At which order in the interaction does each density-matrix bound fail? The peroxynitrite ion (OONO⁻) with O1–O2 at 2.7 Å, (8e, 7o)

The model geometry is planar Cs, with these bond lengths in Å: O1–O2 1.35; N–O2 1.33; N–O3 1.21. Angles: O1–O2–N 118°, O3–N–O2 116°. Dihedral: O1–O2–N–O3 0°. From there O1–O2 is set to 2.7 Å, the pieces moving rigidly. H is the Coulomb Hamiltonian of 8 electrons in the 7 active orbitals of a ¹A′ CASSCF/def2-SVP solution, with 12 inner orbitals (11 a′, 1 a″) kept full. The orbitals listed are the canonical Hartree–Fock orbitals of this H. This finite model is defined by its integrals in double precision, and its lower bounds say nothing about the continuum.

Orbitals (Cs labels; main atomic weights; outer means beyond the valence shells):
1 (a′): σ(N–O2); O2 2p 53%, N 2p 37%
2 (a″): π(N–O); N 2p 42%, O3 2p 38%
3 (a′): on O2; O2 2p 86%
4 (a″): nonbonding π; O2 2p 62%, O3 2p 37%
5 (a″): π*(N–O); N 2p 55%, O3 2p 23%
6 (a′): σ*(N–O2); O2 2p 36%, N 2p 36%
7 (a′): partly outer O2 p

The determinant Φ with occupations |2222000⟩ lies at −278.4938 hartree. E is H's lowest singlet eigenvalue, in millihartree (mEh) from there, and −E will be called the correlation energy. Now let F be Φ's Fock operator and H(λ) = F + λ(H − F), with integrals again in double precision. E(λ) is its lowest singlet eigenvalue minus ⟨Φ|H(λ)|Φ⟩. How do the lower bounds on E(λ)/λ² depend on λ?

Energy bounds are rounded outwards (lower ones down, upper ones up). The gaps and percentages that follow come from the printed numbers.

⟨H⟩ is linear in the one- and two-electron density matrices (the moments), so its minimum under conditions that every state obeys is a lower bound, here certified in interval arithmetic. The minimizing moments are called the optimum. With annihilators a, occupations n = a†a and their total N, ⟨B†B⟩ ≥ 0 for any linear combination B of monomials aa (D), a†a† (Q) or a†a (G). For aaa (T1) or a†aa (T2), the three-electron terms cancel in ⟨B†B + BB†⟩ ≥ 0. The moments are spin-invariant, and obey the sum rules ⟨X(N − 8)⟩ = ⟨XS_z⟩ = 0 for X = 1 or a†a.

The orbital energies are −487, −387, −228, −181, 491, 940, 999 mEh. As λ → 0, E/λ² tends to the MP2 energy. In it, moving electrons i,j → a,b gives −c(x² + y² − xy)/Δ, with the repulsion integrals x = (i,a|j,b) and y = (i,b|j,a), the rise Δ in orbital energies, and c = 1, 2 or 4 orderings of the indices. The largest terms are:
1,4 → 5,6: (1,5|4,6) = 10 and (1,6|4,5) = 105, so −4×(10² + 105² − 10×105)/2099 = −19.2
3,4 → 5,7: (3,5|4,7) = 9 and (3,7|4,5) = 92, so −4×(9² + 92² − 9×92)/1899 = −16.3
1,1 → 6,6: (1,6|1,6) = 210, so −210²/2854 = −15.5
4,4 → 5,5: (4,5|4,5) = 144, so −144²/1344 = −15.4
1,3 → 6,7: (1,6|3,7) = 105 and (1,7|3,6) = 9, so −4×(105² + 9² − 105×9)/2654 = −15.3
1,2 → 5,6: (1,5|2,6) = −14 and (1,6|2,5) = −84, so −4×(14² + 84² − 14×84)/2305 = −10.5
3,3 → 7,7: (3,7|3,7) = 156, so −156²/2454 = −9.9
From unrounded integrals, all terms add up to −119.28 (uncertified).

Bounds on E/λ², from above by the numerically exact full-CI state Ψ, with each gap as a share of that correlation energy. Pauli caps each spin orbital at one electron, and – was not solved.
λ | weight of Φ | upper | D+Pauli | DQ | DG | DQG | DQG+T1 | DQG+T1+T2
1/32 | 0.99994 | −119.280 | −54346 (45462%) | −532 (346%) | −128.92 (8.1%) | −121.30 (1.7%) | −119.881 (0.50%) | –
1/16 | 0.99977 | −119.302 | −28260 (23588%) | −536 (349%) | −129.16 (8.3%) | −121.36 (1.7%) | −119.913 (0.51%) | –
1/8 | 0.9991 | −119.4051 | −15213 (12641%) | −545 (356%) | −129.75 (8.7%) | −121.57 (1.8%) | −120.054 (0.54%) | −119.4074 (0.0019%)
1/4 | 0.9963 | −119.8386 | −8689 (7151%) | −566 (372%) | −131.28 (9.5%) | −122.32 (2.1%) | −120.640 (0.67%) | −119.8533 (0.012%)
1/2 | 0.9845 | −121.6175 | −5391 (4333%) | −618 (408%) | −135.84 (12%) | −125.18 (2.9%) | −123.019 (1.2%) | −121.7153 (0.080%)
1 | 0.922 | −129.482 | −3763 (2806%) | −733 (466%) | −153.2 (18%) | −137.20 (6.0%) | −133.37 (3.0%) | −130.186 (0.54%)
2 | 0.187 | −188.83 | −2562 (1257%) | −1044 (453%) | −245.7 (30%) | −207.49 (9.9%) | −200.30 (6.1%) | −192.86 (2.1%)
−1/2 | 0.9842 | −122.4305 | −7821 (6288%) | −483 (295%) | −130.44 (6.5%) | −125.49 (2.5%) | −124.152 (1.4%) | −122.5215 (0.074%)
−1 | 0.907 | −135.978 | −4598 (3281%) | −468 (244%) | −148.19 (9.0%) | −144.15 (6.0%) | −142.61 (4.9%) | −136.689 (0.52%)
seconds at λ = 1 | – | – | 0.04 | 0.04 | 0.07 | 0.08 | 0.2 | 1.3

If a gap in E goes as λᵖ, then doubling λ multiplies the gap in E/λ² by 2ᵖ⁻².
conditions | λ | p
D+Pauli | 1/32 to 1/16 | 2 + log₂(28140.698/54226.72) = 1.1
DQ | 1/32 to 1/16 | 2 + log₂(416.698/412.72) = 2.0
DG | 1/32 to 1/16 | 2 + log₂(9.858/9.64) = 2.0
DQG | 1/32 to 1/16 | 2 + log₂(2.058/2.02) = 2.0
DQG+T1 | 1/32 to 1/16 | 2 + log₂(0.611/0.601) = 2.0
DQG+T1+T2 | 1/8 to 1/4 | 2 + log₂(0.0147/0.0023) = 4.7
To judge by these couplings: D+Pauli fails already at first order; DQ, DG, DQG and DQG+T1 get the second-order (MP2) term wrong; DQG+T1+T2 has an error that falls much faster than λ².

An eigenvalue is the least value of a condition's mean square over B with coefficients of norm 1. These are uncertified, like the moments below (– if above −10⁻⁵).
λ | 1/8 | 1/4 | 1/2 | 1 | 2 | −1/2 | −1
G at the DQ optimum | −0.028 | −0.11 | −0.42 | −1.2 | −2.0 | −0.27 | −0.65
T1 at the DQG optimum | −0.00003 | −0.00015 | −0.00079 | −0.0048 | −0.049 | −0.00032 | −0.0019
T2 at the DQG optimum | −0.00005 | −0.00027 | −0.0014 | −0.0087 | −0.066 | −0.00050 | −0.0050

At λ = 1/4, the DQ optimum violates G, for example on orbitals 1 [σ(N–O2)], 3 [on O2], 6 [σ*(N–O2)] and 7 [partly outer O2 p]. Take B₁ = a†₇↑a₃↑, B₂ = a†₃↓a₇↓ and B₃ = a†₁↑a₆↑.
rounded mean of | Ψ | DQ
B₁†B₁ = n₃↑(1−n₇↑) = n₃↑ − n₃↑n₇↑ | 0.999 | 0.994
B₂†B₂ = (1−n₃↓)n₇↓ = n₇↓ − n₃↓n₇↓ | 0.001 | 0.006
B₃†B₃ = (1−n₁↑)n₆↑ = n₆↑ − n₁↑n₆↑ | 0.001 | 0.006
B₁†B₂ = a†₃↑a₇↑a†₃↓a₇↓ = a†₃↑a†₃↓a₇↓a₇↑ | −0.016 | −0.081
B₁†B₃ = a†₃↑a₇↑a†₁↑a₆↑ = a†₁↑a†₃↑a₇↑a₆↑ | −0.009 | −0.074
B₂†B₃ = a†₇↓a₃↓a†₁↑a₆↑ = −a†₁↑a†₇↓a₆↑a₃↓ | 0.001 | 0.000
For B = B₁ + 5B₂ + 5B₃, the last column gives ⟨B†B⟩ = 0.994 + 25×0.006 + 25×0.006 − 10×0.081 − 10×0.074 + 50×0.000 = −0.256, against 0.849 in Ψ.

At λ = 1/4, the DQG optimum violates T1, for example on orbitals 1 [σ(N–O2)], 3 [on O2] and 6 [σ*(N–O2)]. For B = a₆↑a₃↑a₁↑ (braces are anticommutators), {B†, B} = n₁↑n₃↑n₆↑ + (1−n₁↑)(1−n₃↑)(1−n₆↑) = 1 − n₁↑ − n₃↑ − n₆↑ + n₁↑n₃↑ + n₁↑n₆↑ + n₃↑n₆↑ has the mean 0.00002 in Ψ, but −0.00007 in that optimum.

At λ = 1/4, the DQG optimum violates T2, for example on orbitals 1 [σ(N–O2)], 3 [on O2], 6 [σ*(N–O2)] and 7 [partly outer O2 p]. Take B₁ = a†₇↓a₆↑a₃↑ and B₂ = a†₇↓a₆↑a₁↑.
rounded mean of | Ψ | DQG
{B₁†, B₁} = n₃↑n₆↑(1−n₇↓) + (1−n₃↑)(1−n₆↑)n₇↓ = n₇↓ + n₃↑n₆↑ − n₃↑n₇↓ − n₆↑n₇↓ | 0.00109 | 0.00096
{B₂†, B₂} = n₁↑n₆↑(1−n₇↓) + (1−n₁↑)(1−n₆↑)n₇↓ | 0.00009 | −0.00002
{B₁†, B₂} = [n₆↑(1−n₇↓) − (1−n₆↑)n₇↓]a†₃↑a₁↑ = (n₆↑ − n₇↓)a†₃↑a₁↑ | 0.00023 | 0.00021
The last column's −0.00002 for B₂ is already impossible, and the cross term makes it worse. For B = B₁ − 3B₂, ⟨B†B + BB†⟩ = 0.00096 − 9×0.00002 − 6×0.00021 = −0.00048, against 0.00052 in Ψ.

At λ = 2, the DQ optimum violates G, for example on orbitals 1 [σ(N–O2)], 4 [nonbonding π], 5 [π*(N–O)] and 6 [σ*(N–O2)]. Take B₁ = a†₆↑a₅↓ and B₂ = a†₁↑a₄↓.
rounded mean of | Ψ | DQ
B₁†B₁ = n₅↓(1−n₆↑) = n₅↓ − n₅↓n₆↑ | 0.515 | 0.189
B₂†B₂ = (1−n₁↑)n₄↓ = n₄↓ − n₁↑n₄↓ | 0.058 | −0.007
B₁†B₂ = a†₅↓a₆↑a†₁↑a₄↓ = a†₁↑a†₅↓a₆↑a₄↓ | 0.036 | 0.884
The last column's −0.007 for B₂ is already impossible, and the cross term makes it worse. For B = B₁ − B₂, ⟨B†B⟩ = 0.189 − 0.007 − 2×0.884 = −1.586, against 0.501 in Ψ.

At λ = −1, the DG optimum violates Q, for example on orbitals 2 [π(N–O)], 3 [on O2] and 7 [partly outer O2 p]. Take B₁ = a†₇↑a†₇↓, B₂ = a†₃↑a†₃↓ and B₃ = a†₂↑a†₂↓.
rounded mean of | Ψ | DG
B₁†B₁ = (1−n₇↑)(1−n₇↓) = 1 − n₇↑ − n₇↓ + n₇↑n₇↓ | 0.9642 | 0.9609
B₂†B₂ = (1−n₃↑)(1−n₃↓) = 1 − n₃↑ − n₃↓ + n₃↑n₃↓ | 0.0056 | 0.0070
B₃†B₃ = (1−n₂↑)(1−n₂↓) = 1 − n₂↑ − n₂↓ + n₂↑n₂↓ | 0.0040 | 0.0040
B₁†B₂ = a₇↓a₇↑a†₃↑a†₃↓ = a†₃↑a†₃↓a₇↓a₇↑ | 0.0676 | 0.0834
B₁†B₃ = a₇↓a₇↑a†₂↑a†₂↓ = a†₂↑a†₂↓a₇↓a₇↑ | 0.0019 | 0.0005
B₂†B₃ = a₃↓a₃↑a†₂↑a†₂↓ = a†₂↑a†₂↓a₃↓a₃↑ | 0.0007 | 0.0059
For B = B₁ − 8B₂ + 6B₃, the last column gives ⟨B†B⟩ = 0.9609 + 64×0.0070 + 36×0.0040 − 16×0.0834 + 12×0.0005 − 96×0.0059 = −0.3419, against 0.3406 in Ψ.

The DQ gap is 25 times the DG gap with repulsion (λ = 1), and 27 times it with attraction (λ = −1).